Temple and Schur bounds for Fe₃ as a sulfide-bridged linear trimer

Sites 1, 3 are Fe²⁺ (s = 2); site 2 is Fe³⁺ (s = 5/2). H = Σ J Sᵢ·Sⱼ over 3 bonds (model values, cm⁻¹):
J = 180 on 1–2
J = 150 on 2–3
J = 50 on 1–3
Bound E(S), the lowest energy of total spin S, and find the ground state's spin.

Bounds are rounded outwards (lower ones down, upper ones up), and the squared elements w and the terms of Schur's sum are rounded up. Errors and differences come from the printed numbers.

With S(…) summing spins, H is H₀ = 50 S₁·S₃ + 150 S(1,3)·S₂ plus V = 30 S₁·S₂. If S(1,3) has spin a, H₀ has Kambe's levels ε = −50 a(a+1) + 75 S(S+1) − 956.25. Also 30 S₁·S₂ ≥ −30×2×(5/2 + 1) = −210.

By Weyl, a sector's nth level is at least its nth ε − 210; ρ is this bound for n = 2. Its first Kambe state has ⟨H⟩ = η ≥ E, where each bond of V adds J × projection factors × the dot product of the groups it joins. V's squared elements w to other states follow from 6j symbols, and only nonzero ones are listed. Temple gives E ≥ η − Σw/(ρ − η) if η < ρ. The Schur complement gives E ≥ L if L < ρ and Σ w/(ε − 210 − L) ≤ η − L.

S = 3/2, 4 multiplets: a = 4 at ε = −1675, 3 at −1275, 2 at −975, 1 at −775.
  η = −1675 + 30×(1/2)×(−25/2) = −1862.5, and ρ = −1485.
  To a = 3 at −1275: w = 30²×135/112 < 1085
  Temple: E ≥ −1862.5 − 1085/377.5 ≥ −1865.38.
  Schur: L = −1865.36 works, as 1085/380.36 ≤ 2.853 ≤ 2.86.

S = 1/2, 2 multiplets: a = 3 at ε = −1500, 2 at −1200.
  η = −1500 + 30×(1/2)×(−10) = −1650, and ρ = −1410.
  To a = 2 at −1200: w = 30²×1 = 900
  Temple: E ≥ −1650 − 900/240 ≥ −1653.75.
  Schur: L = −1653.7 works, as 900/243.7 ≤ 3.694 ≤ 3.7.

Diagonalization certifies −1864.86723 ≤ E(3/2) ≤ −1864.86722. Errors from that upper end, relative to η − E ≈ −1862.5 + 1864.86722 = 2.36722, with Schur and Ritz keeping the lowest Kambe states exactly:
  Weyl: ≥ −1885 (850%)
  Temple: ≥ −1865.38 (22%)
  1 state: ≥ −1865.36 (21%), ≤ −1862.5 (100%)
  2 states: ≥ −1864.8711 (0.16%), ≤ −1864.846 (0.90%)
  3 states: ≥ −1864.86726 (<0.01%), ≤ −1864.86710 (<0.01%)
Second-order perturbation theory, −1862.5 − 1085/400 ≈ −1865.21, is too low by 14% of η − E.

For other spins Weyl gives E(5/2) ≥ −1510 from a = 4, E(7/2) ≥ −985 from a = 4, E(9/2) ≥ −310 from a = 4, and no less for the rest. So S = 3/2 is lowest, by between −1653.7 + 1864.86722 = 211.16722 and −1650 + 1864.86723 = 214.86723 cm⁻¹.